Frustrated O(5) quantum rotors on the face-centred cubic lattice

Each site of the infinite face-centred cubic lattice has a unit vector n with 5 components, whose squared angular momentum L² has levels l(l + 3). A site has 12 neighbours.
H = ½ Σ L_i² + 6 Σ_⟨ij⟩ n_i·n_j.
Bound the ground-state energy per site, e.

Bounds are rounded outwards (lower ones down, upper ones up). Gaps come from the printed bounds.

Write the coupling as −36n·γn, where the matrix γ has −1/12 on bonds. Since (Σ n)² ≥ 0 on each tetrahedron, −1 ≤ γ ≤ 1/3, and dropping L² gives e ≥ −12. Next give each bond the share |γ_ij| of its ends' kinetic energy. Its ground state is rotation invariant, and there it is |γ_ij| times the pendulum L² − 72 cos θ, with cos θ = −n_i·n_j, which is tridiagonal on the zonal harmonics C_l, since cos θ C_l = ((l + 3)C_(l+1) + l C_(l−1))/(2l + 3). Its off-diagonal entries are negative, so putting any positive numbers in place of the C_l bounds it by the least ratio of a row's value to its C_l. Successive ratios C_l/C_(l−1) = 0.701, 0.59, 0.499, 0.424, 0.365, 0.327, 0.38, 1, 1, … give at least −50.54. The shares add up to ½ per site, so e ≥ −25.270.

Completing a square gives L_i² ≥ div F_i − F_i² for any tangent field F_i. For a matrix B = b(γ), let F_i be the part of (Bn)_i tangent to the sphere, and s = n_i·(Bn)_i. Then L_i² ≥ 4(B_ii − s) + s² − (Bn)_i², and s² − 4s ≥ −4. What is left of H is a quadratic form in unit vectors, which its extreme eigenvalue bounds, so
e ≥ 2 tr b − 2 − ½ max(b² + 72γ),
with the trace taken per site and the maximum over −1 ≤ γ ≤ 1/3. Closed walks give tr γ² = 12/12² = 1/12, tr γ³ = −48/12³ = −1/36, tr γ⁴ = 540/12⁴, tr γ⁵ = −4320/12⁵ and tr γ⁶ = 42240/12⁶, while tr γ = 0.
b = 3.66 − 6.26γ has tr b = 3.66 and b² + 72γ = 13.3956 + 26.1768γ + 39.1876γ² ≤ 26.476, so e ≥ −7.918.
b = 4.77 − 8.89γ − 6.85γ² has tr b ≈ 4.19917 and b² + 72γ = 22.7529 − 12.8106γ + 13.6831γ² + 121.793γ³ + 46.9225γ⁴ ≤ 25.094, so e ≥ −6.149.
b = 4.92 − 8.21γ − 9.78γ² − 6.48γ³ has tr b = 4.285 and b² + 72γ = 24.2064 − 8.7864γ − 28.8311γ² + 96.8244γ³ + 202.05γ⁴ + 126.7488γ⁵ + 41.9904γ⁶ ≤ 24.734, so e ≥ −5.797.
The spherical model's b = √(24 − 72γ) has tr b ≥ 4.3908 by Gauss quadrature, so e ≥ −5.219.

From above, independent rotors with |ψ|² = exp(κ cos θ), about axes that sum to zero on each tetrahedron, have ⟨cos θ⟩ = m(κ) = I_(5/2)(κ)/I_(3/2)(κ) and energy ½κm − 12m². At κ = 7.9, m = 0.7652 and e ≤ −4.003.

The table collects the lower bounds, by the degree of b. Gaps to −4.003 are relative to the best trial state's |e|, 4.003.
method | e ≥ | gap | seconds
single bonds | −25.270 | 531% | –
degree 1 | −7.918 | 98% | 0.005
degree 2 | −6.149 | 54% | 0.009
degree 3 | −5.797 | 45% | 0.01
degree 5 | −5.442 | 36% | 0.04
degree 8 | −5.291 | 32% | 0.2
square root | −5.219 | 30% | 0.1
So −5.219 ≤ e ≤ −4.003. Second-order perturbation theory gives −(6 × 36)/20 ≈ −10.800, below the proved floor.

With N components, the coupling scaled as N(N − 1), and the better lower bound's gap relative to the size of the upper bound:
N | factor | e ≥ (bonds) | e ≥ (square root) | e ≤ | state | gap
2 | 0.1 | −2.686 | −0.631 | −0.484 | product | 30%
3 | 0.3 | −7.78 | −1.70 | −1.30 | product | 31%
9 | 3.6 | −89.58 | −17.88 | −13.63 | product | 31%
16 | 12 | −295.98 | −58.05 | −44.15 | product | 31%
32 | 49.6 | −1217.40 | −236.02 | −179.13 | product | 32%